Four estimates tested against bounds for the Bose–Hubbard model on a tetrahedron

The bonds ⟨ij⟩ are 1–2, 1–3, 1–4, 2–3, 2–4, 3–4. N bosons have H = −Σ t(bᵢ†bⱼ + bⱼ†bᵢ) + Σ U nᵢ(nᵢ − 1)/2. On which side of the lowest eigenvalue E₀ do the usual estimates from three moments of a state φ fall?
  (a) N = 4; t = 1; U = 20; φ is built from a configuration of lowest energy
  (b) N = 4; t = 1; U = 4; φ is built from a configuration of lowest energy
  (c) N = 4; t = 3; U = 4; φ is spread over all configurations

Bounds are rounded outwards (lower ones down, upper ones up), while estimates and Ritz values are rounded to the nearest. Percentages come from the rounded numbers as printed.

(a) Use the symmetric wavefunction ψ of the N positions, labelled by the sites' occupations. A hop from a site with n bosons then carries a factor n. No off-diagonal element is positive, so by Perron–Frobenius some ground state is nonnegative and has every symmetry. Up to the site permutations (1 2 3 4) and (1 2), the amplitudes (with their weights) are ψ₁ on 4000 (4), ψ₂ on 3100 (48), ψ₃ on 2200 (36), ψ₄ on 2110 (144), ψ₅ on 1111 (24). The weight w counts the configurations that share an amplitude, times N!/Π nᵢ!. H is symmetric for the squared norm Σ wψ², and ⟨H⟩ = Σ wψ(Hψ)/Σ wψ². On the amplitudes, H acts as
  (Hψ)₁ = 120ψ₁ − 12ψ₂
  (Hψ)₂ = −ψ₁ + 58ψ₂ − 3ψ₃ − 6ψ₄
  (Hψ)₃ = −4ψ₂ + 40ψ₃ − 8ψ₄
  (Hψ)₄ = −2ψ₂ − 2ψ₃ + 14ψ₄ − 2ψ₅
  (Hψ)₅ = −12ψ₄

φ = (0, 0, 0, 0, 1) has Hφ = (0, 0, 0, −2, 0) and H²φ = (0, 12, 16, −28, 24). Its means of H, H² and H³ are 0/24, 576/24, 8064/24, so its energy is η = 0, with variance σ² = 24 and third central moment κ = 336. In the span of φ and Hφ, the Ritz values are η + y ± √(y² + σ²) with y = κ/(2σ²), here 7 ± √(49 + 24) ≈ −1.544, 15.544, and φ's squared overlap with the lower state is p = [1 + y/√(y² + σ²)]/2 ≈ 0.910.

For any positive ψ, the lowest level is a weighted average of the entry-by-entry ratios Hψ/ψ, as the overlap of ψ with that nonnegative ground state shows. So the least ratio is a lower bound (Barta), while ⟨H⟩ is an upper bound. ψ = (1, 1, 2, 8, 59) gives Hψ = (108, 3, 12, −12, −96), with ratios of about 108, 3, 6, −1.5, −1.63. The least gives E₀ ≥ −96/59 ≥ −1.6272, and ⟨H⟩ = (432 + 144 + 864 − 13824 − 135936)/(4 + 48 + 144 + 9216 + 83544) ≤ −1.5955.

Hence −1.6272 ≤ E₀ ≤ −1.5955, a gap of 2.0% of the trial energy's depth below the best unsymmetrized configuration (at 0). Numerically (uncertified) E₀ ≈ −1.6027, so the lower bound has 77% of the slack.

Set against that enclosure, the estimates from φ (with the Ritz values and p unrounded) are
  Weinstein, η − σ: −4.899, below E₀
  Temple, η − σ²/(β − η) with the upper Ritz value for β: −1.544, above E₀
  Davidson, which multiplies the lower Ritz value's gain on η by 2 − p: −1.684, below E₀
  connected moments, η − σ⁴/κ: −1.714, below E₀
Temple's formula has returned the lower Ritz value, an upper bound: it needs a β that is at most the second level.

(b) Now
  (Hψ)₁ = 24ψ₁ − 12ψ₂
  (Hψ)₂ = −ψ₁ + 10ψ₂ − 3ψ₃ − 6ψ₄
  (Hψ)₃ = −4ψ₂ + 8ψ₃ − 8ψ₄
  (Hψ)₄ = −2ψ₂ − 2ψ₃ − 2ψ₄ − 2ψ₅
  (Hψ)₅ = −12ψ₄

φ = (0, 0, 0, 0, 1) has Hφ = (0, 0, 0, −2, 0) and H²φ = (0, 12, 16, 4, 24). Its means of H, H² and H³ are 0/24, 576/24, −1152/24, so η = 0, with σ² = 24 and κ = −48. The Ritz values are −1 ± √(1 + 24) ≈ −6.000, 4.000, and p ≈ 0.400.

ψ = (5, 13, 18, 28, 45) gives Hψ = (−36, −97, −132, −208, −336), with ratios of about −7.2, −7.46, −7.33, −7.43, −7.47. The least gives E₀ ≥ −112/15 ≥ −7.4667, and ⟨H⟩ = (−720 − 60528 − 85536 − 838656 − 362880)/(100 + 8112 + 11664 + 112896 + 48600) ≤ −7.4340.

Hence −7.4667 ≤ E₀ ≤ −7.4340, a gap of 0.44% of the trial energy's depth below the best unsymmetrized configuration (at 0). Numerically E₀ ≈ −7.4341, so the lower bound has over 99% of the slack.

Set against that enclosure, the estimates from φ (with the Ritz values and p unrounded) are
  Weinstein: −4.899, above E₀
  Temple: −6.000, above E₀
  Davidson: −9.600, below E₀
  connected moments: 12.000, above E₀
Weinstein's interval η ± σ always holds some level, but here not the lowest.

(c) Now
  (Hψ)₁ = 24ψ₁ − 36ψ₂
  (Hψ)₂ = −3ψ₁ + 6ψ₂ − 9ψ₃ − 18ψ₄
  (Hψ)₃ = −12ψ₂ + 8ψ₃ − 24ψ₄
  (Hψ)₄ = −6ψ₂ − 6ψ₃ − 14ψ₄ − 6ψ₅
  (Hψ)₅ = −36ψ₄

φ = (1, 1, 1, 1, 1) has Hφ = (−12, −24, −28, −32, −36) and H²φ = (576, 720, 832, 976, 1152). Its means of H, H² and H³ are −7680/256, 235008/256, −7188480/256, so η = −30, with σ² = 18 and κ = 540. The Ritz values are −15 ± √(225 + 18) ≈ −30.588, 0.588, and p ≈ 0.981.

ψ = (26, 38, 44, 51, 60) gives Hψ = (−744, −1164, −1328, −1566, −1836), with ratios of about −28.62, −30.63, −30.18, −30.71, −30.6. The least gives E₀ ≥ −522/17 ≥ −30.7059, and ⟨H⟩ = (−77376 − 2123136 − 2103552 − 11500704 − 2643840)/(2704 + 69312 + 69696 + 374544 + 86400) ≤ −30.6121.

Hence −30.7059 ≤ E₀ ≤ −30.6121, a gap of 0.31% of the trial energy's depth below the best unsymmetrized configuration (at 0). Numerically E₀ ≈ −30.6132, so the lower bound has 99% of the slack.

Set against that enclosure, the estimates from φ (with the Ritz values and p unrounded) are
  Weinstein: −34.243, below E₀
  Temple: −30.588, above E₀
  Davidson: −30.600, above E₀
  connected moments: −30.600, above E₀